Ground-state bootstrap of two coupled Kerr oscillators with one- and two-photon driving

Bosonic modes a and b have, with no cut-off on the number of quanta,
  H = a†²a² + 2a†a − 0.25(a† + a) + b†²b² + 0.25(b†² + b²) + 0.25(a†b + b†a) + (a†²b + b†a²).
Bound its lowest eigenvalue E₀ on both sides.

Bounds, including derived ones, are rounded outwards (lower ones down, upper ones up). Widths and growth factors come from the printed numbers, and keep two significant digits.

Means are taken in a ground state, averaged over complex conjugation, so they are real. The equations of motion are
  [a, H] = 2a†a² + 2a†b + 2a + 0.25b − 0.25
  [b, H] = 2b†b² + a² + 0.25a + 0.5b†
Stationarity, ⟨[O, H]⟩ = 0, gives
  O = a: 2⟨a†a²⟩ + 2⟨b†a⟩ + 2⟨a⟩ + 0.25⟨b⟩ − 0.25 = 0
  O = b: 2⟨b†b²⟩ + ⟨a²⟩ + 0.25⟨a⟩ + 0.5⟨b⟩ = 0
  O = a²: 4⟨a†a³⟩ + 4⟨a†ab⟩ + 6⟨a²⟩ + 0.5⟨ab⟩ − 0.5⟨a⟩ + 2⟨b⟩ = 0
  O = a†b: −2⟨a†b†a²⟩ + 2⟨b†²ab⟩ + ⟨a†a²⟩ − 2⟨b†ab⟩ + 0.25⟨a†a⟩ + 0.5⟨ab⟩ − 2⟨b†a⟩ − 0.25⟨b†b⟩ + 0.25⟨b⟩ = 0
  O = ab: 2⟨a†a²b⟩ + 2⟨b†ab²⟩ + ⟨a³⟩ + 2⟨b†²a⟩ + 0.25⟨a²⟩ + 2⟨ab⟩ + 0.5⟨b†a⟩ + 0.25⟨b²⟩ − 0.25⟨b⟩ = 0
No operator lowers the ground energy, so ⟨O†[H, O]⟩ ≥ 0:
  O = a: −2⟨a†²a²⟩ − 2⟨b†a²⟩ − 2⟨a†a⟩ − 0.25⟨b†a⟩ + 0.25⟨a⟩ ≥ 0
  O = a†: 2⟨a†²a²⟩ + 2⟨b†a²⟩ + 6⟨a†a⟩ + 0.25⟨b†a⟩ − 0.25⟨a⟩ + 2 ≥ 0
  O = b: −2⟨b†²b²⟩ − ⟨b†a²⟩ − 0.25⟨b†a⟩ − 0.5⟨b²⟩ ≥ 0
  O = b†: 2⟨b†²b²⟩ + ⟨b†a²⟩ + 0.25⟨b†a⟩ + 0.5⟨b²⟩ + 4⟨b†b⟩ ≥ 0
  O = a†a: −4⟨b†a²⟩ − 0.25⟨b†a⟩ + 0.25⟨a⟩ ≥ 0
  O = a†b: 2⟨a†²b†a²b⟩ − 2⟨a†b†²ab²⟩ − ⟨a†b†a³⟩ + 2⟨b†²a²b⟩ − 0.25⟨a†b†a²⟩ − 0.5⟨a†ab²⟩ + 6⟨a†b†ab⟩ + 0.25⟨b†²ab⟩ − 2⟨b†²b²⟩ − ⟨b†a²⟩ − 0.25⟨b†ab⟩ − 0.25⟨b†a⟩ − 0.5⟨b²⟩ + 2⟨b†b⟩ ≥ 0

By themselves, squares O†O with O above degree 2 add nothing, since their leading terms can't cancel. They count in the rows that impose both ⟨O†O⟩ ≥ 0 and ⟨O†[H, O]⟩ ≥ 0. The table has the least and greatest ⟨H⟩ that the constraints allow, for all O up to a degree, from exactly checked semidefinite duals. The width between them is relative to 0.357, the best upper bound's gain over the best coherent state, whose energy is about −0.146.

constraints | free moments | lower | upper | width | seconds
squares only | 37 | −0.542 | none | — | 0.05
both, degree 2 | 55 | −0.542 | −0.068 | 1.3 | 0.1
both, degree 3 | 126 | −0.50310 | −0.307 | 0.55 | 2
both, degree 4 | 236 | −0.502927929 | −0.5029267 | 3.4×10⁻⁶ | 24

A trial state with 30 oscillator states a mode gives E₀ ≤ −0.502927927. With constraints left out at degree 3, each bound's distance from the opposite end of the best interval, [−0.502927929, −0.502927927], grows by the factor in brackets:

restriction | lower | upper
O above degree 2 only annihilates | −0.5065 (×21) | −0.194 (×1.6)
O above degree 2 has at most one creation operator | −0.50391 (×5.7) | −0.221 (×1.4)
no O above degree 2 mixes modes | −0.530 (×160) | −0.184 (×1.6)
⟨O†[H, O]⟩ ≥ 0 only to degree 2, stationarity kept | −0.50316 (×1.3) | −0.228 (×1.4)
⟨O†O⟩ only to degree 2 | −0.533 (×170) | −0.182 (×1.6)

With ⟨H⟩ at most the trial state's energy, the constraints bound other means, beside uncertified values.

mean of | certified at degree 3 | an optimum with squares only
a†a | [0.17284, 0.17301] | 0.19
b†b | [0.96080, 0.96129] | 0.99
a†²a² | [0.12824, 0.12834] | 0.18
a† + a | [0.50575, 0.50606] | 0.46
a†² + a² | [0.11440, 0.11490] | 0.099
a†b + b†a | [−0.41544, −0.41513] | −0.38
a†b† + ab | [0.11483, 0.11523] | 0.11
a†b†ab | [0.05556, 0.05568] | 0.20

The best coherent state, rounded to a = 0.2 − 0.2i and b = −0.1 + 0.6i, gives E₀ ≤ −0.137. On the Fock states |0, 1⟩, |0, 3⟩, |1, 0⟩, |1, 1⟩, |2, 0⟩,
  H = [0, 0.25√6, 0.25, −0.25, √2; 0.25√6, 6, 0, 0, 0; 0.25, 0, 2, 0, −0.25√2; −0.25, 0, 0, 2, 0.25√2; √2, 0, −0.25√2, 0.25√2, 6],
and the vector (1, −0.09, −0.14, 0.14, −0.23) gives E₀ ≤ −0.456. The ratio ⟨a†²a²⟩/⟨a†a⟩² is in [4.284, 4.297], so the quanta are bunched. The covariance of a†a and b†b is negative, in [−0.11076, −0.11038].